Temple's inequality for two electrons on two triangles that share a side

The bonds ⟨ij⟩ are 1–2, 1–3, 2–3, 2–4, 3–4. An up and a down electron hop with amplitude −t, and have energy U on the same site and V on bonded sites. Enclose the lowest eigenvalue E₀ for
  (a) t = 2 on 2–3 and 1 elsewhere; U = 8; V = −2
  (b) t = 1; U = 6; V = 2
  (c) t = 1; U = −8; V = 0

Bounds on energies and overlaps are rounded outwards (lower ones down, upper ones up). Percentages come from the rounded numbers as printed.

(a) Let ψ depend on the particles' sites, in the order named. No off-diagonal element is positive, so by Perron–Frobenius some ground state is nonnegative and has every symmetry. Up to the site permutations (1 4) and (2 3), and exchanging the electrons, the amplitudes (with their weights) are ψ₁ on [1,1] (2), ψ₂ on [1,2] (8), ψ₃ on [1,4] (2), ψ₄ on [2,2] (2), ψ₅ on [2,3] (2). The weight w counts the configurations that share an amplitude. H is symmetric for the squared norm Σ wψ², and ⟨H⟩ = Σ wψ(Hψ)/Σ wψ². On the amplitudes, H acts as
  (Hψ)₁ = 8ψ₁ − 4ψ₂
  (Hψ)₂ = −ψ₁ − 4ψ₂ − ψ₃ − ψ₄ − ψ₅
  (Hψ)₃ = −4ψ₂
  (Hψ)₄ = −4ψ₂ + 8ψ₄ − 4ψ₅
  (Hψ)₅ = −4ψ₂ − 4ψ₄ − 2ψ₅

Delete row and column 2. What is left maps (1, 1, 2, 5) to (8, 0, −4, −18), so none of its levels is below the smallest entry-by-entry ratio of the second vector to the first (Barta). By interlacing, the second level of these equations is at least β = −18/5. Then ⟨(H − E₀)(H − β)⟩ ≥ 0 gives E₀ ≥ ⟨H⟩ − σ²/(β − ⟨H⟩), for a state of variance σ² with ⟨H⟩ < β (Temple), while E₀ ≤ ⟨H⟩.

ψ = (1, 3, 2, 2, 4) has Hψ = (−4, −21, −12, −12, −28), and
  ⟨ψ|ψ⟩ = 2 + 72 + 8 + 8 + 32 = 122
  ⟨ψ|Hψ⟩ = −8 − 504 − 48 − 48 − 224 = −832
  ⟨Hψ|Hψ⟩ = 32 + 3528 + 288 + 288 + 1568 = 5704
So ⟨H⟩ = −832/122 = −416/61 ≤ −6.8196 and σ² = 5704/122 − (832/122)² ≈ 0.2462. In terms of the three sums, Temple's bound is (β⟨ψ|Hψ⟩ − ⟨Hψ|Hψ⟩)/(β⟨ψ|ψ⟩ − ⟨ψ|Hψ⟩), so E₀ ≥ [−(18/5)·(−832) − 5704]/[−(18/5)·122 + 832] = −3386/491 ≥ −6.8962.

ψ = (3, 11, 6, 7, 15) has Hψ = (−20, −75, −44, −48, −102), and
  ⟨ψ|ψ⟩ = 18 + 968 + 72 + 98 + 450 = 1606
  ⟨ψ|Hψ⟩ = −120 − 6600 − 528 − 672 − 3060 = −10980
  ⟨Hψ|Hψ⟩ = 800 + 45000 + 3872 + 4608 + 20808 = 75088
So ⟨H⟩ = −10980/1606 = −5490/803 ≤ −6.8368 and σ² = 75088/1606 − (10980/1606)² ≈ 0.0120. Then E₀ ≥ [−(18/5)·(−10980) − 75088]/[−(18/5)·1606 + 10980] ≥ −6.8406. This state's squared overlap with the ground state is at least (β − ⟨H⟩)/(β − E₀) (Eckart), and so by the lower bound at least 0.998.

Hence −6.8406 ≤ E₀ ≤ −6.8368, a gap of 0.079% of the trial energy's depth below the best unsymmetrized configuration (at −2). Numerically (uncertified) E₀ ≈ −6.83859, so the lower bound has 53% of the slack.

(b) Now
  (Hψ)₁ = 6ψ₁ − 4ψ₂
  (Hψ)₂ = −ψ₁ + ψ₂ − ψ₃ − ψ₄ − ψ₅
  (Hψ)₃ = −4ψ₂
  (Hψ)₄ = −4ψ₂ + 6ψ₄ − 2ψ₅
  (Hψ)₅ = −4ψ₂ − 2ψ₄ + 2ψ₅

Delete row and column 2. What is left maps (1, 1, 1, 2) to (6, 0, 2, 2), so β = 0.

ψ = (1, 3, 4, 2, 3) has Hψ = (−6, −7, −12, −6, −10), and
  ⟨ψ|ψ⟩ = 2 + 72 + 32 + 8 + 18 = 132
  ⟨ψ|Hψ⟩ = −12 − 168 − 96 − 24 − 60 = −360
  ⟨Hψ|Hψ⟩ = 72 + 392 + 288 + 72 + 200 = 1024
So ⟨H⟩ = −360/132 = −30/11 ≤ −2.7272 and σ² = 1024/132 − (360/132)² ≈ 0.3196. Then E₀ ≥ [−1024]/[360] = −128/45 ≥ −2.8445.

ψ = (5, 11, 16, 8, 13) has Hψ = (−14, −31, −44, −22, −34), and
  ⟨ψ|ψ⟩ = 50 + 968 + 512 + 128 + 338 = 1996
  ⟨ψ|Hψ⟩ = −140 − 2728 − 1408 − 352 − 884 = −5512
  ⟨Hψ|Hψ⟩ = 392 + 7688 + 3872 + 968 + 2312 = 15232
So ⟨H⟩ = −5512/1996 = −1378/499 ≤ −2.7615 and σ² = 15232/1996 − (5512/1996)² ≈ 0.0053. Then E₀ ≥ [−15232]/[5512] = −1904/689 ≥ −2.7635. This state's squared overlap with the ground state is at least 0.999.

Hence −2.7635 ≤ E₀ ≤ −2.7615, a gap of 0.072% of the trial energy's depth below the best unsymmetrized configuration (at 0). Numerically E₀ ≈ −2.76241, so the lower bound has 55% of the slack.

(c) Now
  (Hψ)₁ = −8ψ₁ − 4ψ₂
  (Hψ)₂ = −ψ₁ − ψ₂ − ψ₃ − ψ₄ − ψ₅
  (Hψ)₃ = −4ψ₂
  (Hψ)₄ = −4ψ₂ − 8ψ₄ − 2ψ₅
  (Hψ)₅ = −4ψ₂ − 2ψ₄

Delete row and column 2. What is left maps (1, 1, 4, 1) to (−8, 0, −34, −8), so β = −17/2.

ψ = (2, 1, 0, 4, 1) has Hψ = (−20, −8, −4, −38, −12), and
  ⟨ψ|ψ⟩ = 8 + 8 + 32 + 2 = 50
  ⟨ψ|Hψ⟩ = −80 − 64 − 304 − 24 = −472
  ⟨Hψ|Hψ⟩ = 800 + 512 + 32 + 2888 + 288 = 4520
So ⟨H⟩ = −472/50 = −9.44 and σ² = 4520/50 − (472/50)² = 1.2864. Then E₀ ≥ [−(17/2)·(−472) − 4520]/[−(17/2)·50 + 472] = −508/47 ≥ −10.8086.

ψ = (8, 3, 1, 13, 4) has Hψ = (−76, −29, −12, −124, −38), and
  ⟨ψ|ψ⟩ = 128 + 72 + 2 + 338 + 32 = 572
  ⟨ψ|Hψ⟩ = −1216 − 696 − 24 − 3224 − 304 = −5464
  ⟨Hψ|Hψ⟩ = 11552 + 6728 + 288 + 30752 + 2888 = 52208
So ⟨H⟩ = −5464/572 = −1366/143 ≤ −9.5524 and σ² = 52208/572 − (5464/572)² ≈ 0.0235. Then E₀ ≥ [−(17/2)·(−5464) − 52208]/[−(17/2)·572 + 5464] = −2882/301 ≥ −9.5748. This state's squared overlap with the ground state is at least 0.979.

Hence −9.5748 ≤ E₀ ≤ −9.5524, a gap of 1.4% of the trial energy's depth below the best unsymmetrized configuration (at −8). Numerically E₀ ≈ −9.5553, so the lower bound has 87% of the slack.